Band bottom of a rectangular array of quantum dots with plane group pg

A particle in the infinite continuum has H = −∇²/(4π²) + V. The cell is spanned by perpendicular vectors of lengths 1 and 0.8. With centres in fractional coordinates, V = −8 in discs of radius 0.16 centred at (0.1, 3/4) and (0.9, 1/4); V = −8 in discs of radius 0.08 centred at (0.35, 0.35) and (0.65, 0.85); and V = 0 elsewhere. Bound its least energy E₀.

Bounds are rounded outwards (lower ones down, upper ones up), and each term in a sum's upper bound is rounded up. Percentage widths come from the printed numbers.

The discs fill f = 2×π×0.16²/0.8 ≈ 0.2011 and 2×π×0.08²/0.8 ≈ 0.05027 of the cell. So ⟨V⟩ ≈ −2.011, its variance is σ² ≈ 12.04, and −8 ≤ E₀ ≤ −2.01. Wave vectors are listed in the reciprocal basis, so exp(2πi G·r) is periodic for integers G = (h, j), and |G|² = h² + 1.5625j². The ground state is periodic, and every wave but the constant has kinetic energy t = |G|² ≥ 1. Temple's bound fails, since 1 − 8 doesn't exceed ⟨V⟩. Capping all those t at 1 lowers H to 1 + V minus the projector on the constant. So E is a lower bound if 1 + V − E is positive, with harmonic mean at least 1. At E = −7.28 that mean is 1/(0.2011/0.28 + 0.05027/0.28 + 0.74863/8.28) ≈ 1.012.

The Fourier coefficients are V(G) = Σ V f F S, where F = 2J₁(x)/x at x = 2π|G| × radius, and S is the mean of exp(−2πi G·r) over the centres. Let w sum |V(G)|² over a set of equivalent G, so that by Parseval the w total σ². Among the first shells, it vanishes for (0, 1). Off the constant, H ≥ t − 8, so by the Schur complement any E below −7 with Σ w/(t − 8 − E) ≤ ⟨V⟩ − E is a lower bound. Try E = −7.47, with F and w calculated from unrounded values:

G | count | t | x | F | S | w | w/(t − 0.53) ≤
(1, 0) | 2 | 1 | 1.01, 0.50 | 0.879, 0.969 | 0.809, −0.588 | 1.6734 | 3.561
(1, 1) | 4 | 2.5625 | 1.61, 0.80 | 0.709, 0.921 | 0.588, −0.655 + 0.476i | 0.8576 | 0.422
(2, 0) | 2 | 4 | 2.01, 1.01 | 0.573, 0.879 | 0.309, −0.309 | 0.0617 | 0.018
(2, 1) | 4 | 5.5625 | 2.37, 1.19 | 0.444, 0.834 | 0.951, 0.769 − 0.559i | 3.654 | 0.727
(0, 2) | 2 | 6.25 | 2.51, 1.26 | 0.393, 0.815 | −1, −0.309 + 0.951i | 1.270 | 0.223
(1, 2) | 4 | 7.25 | 2.71, 1.35 | 0.325, 0.788 | −0.809, 0.182 − 0.559i | 0.6584 | 0.098
(3, 0) | 2 | 9 | 3.02, 1.51 | 0.221, 0.741 | −0.309, 0.951 | 0.0604 | 0.008

The remaining 3.805, or 32% of σ², has t ≥ 10.25 and adds at most 0.392. The total, 5.449, is under ⟨V⟩ − E ≥ 5.459, so E₀ ≥ −7.47, which is worse than −7.28.

Now keep all waves below t = Λ, and write [g] for a function's matrix in them. Schur's bound subtracts ([V²] − [V]²)/(Λ − 8 − E) from [V]. Capping the kinetic energy at Λ replaces [V] by [1/(Λ + V − E)]⁻¹ − Λ + E, since a positive g is at least [1/g]⁻¹. Either way, E is a lower bound if t plus that matrix has no eigenvalue below E.

waves | Λ | Ritz (upper) | Schur | capped | width/(⟨V⟩ − E₀) | time
1 | 1 | −2.01 | −8.78 | −7.28 | 169% | 5 ms
9 | 4 | −3.57 | −7.71 | −5.99 | 78% | 7 ms
23 | 10.25 | −4.93 | −5.60 | −5.32 | 13% | 8 ms
71 | 29 | −5.100 | −5.189 | −5.173 | 2.3% | 26 ms
199 | 80.6 | −5.121 | −5.139 | −5.138 | 0.55% | 0.2 s
603 | 239 | −5.1266 | −5.1297 | −5.1297 | 0.099% | 2.9 s

So −5.1297 ≤ E₀ ≤ −5.1266. From 71 waves on, the width falls about as Λ^−1.5. The Ritz state has kinetic energy 1.8, and 86% and 0.051% of its weight in the two sets of discs, which fill 20% and 5.0%.

Second-order perturbation theory has Σw/t ≈ 1.673 + 0.335 + 0.015 + 0.657 + 0.203 + 0.091 + 0.007, plus at most 0.372. Its energy, in [−5.37, −4.99], isn't placed on either side of E₀ by these bounds.

At other strengths:

V scaled by | ⟨V⟩ | capped, one wave | E₀ from 199 waves
−1 | 2.01 | 0.22 | [0.768, 0.775]
0.25 | −0.50 | −1.37 | [−0.740, −0.737]
1 | −2.01 | −7.28 | [−5.138, −5.121]
4 | −8.04 | −31.26 | [−27.954, −27.857]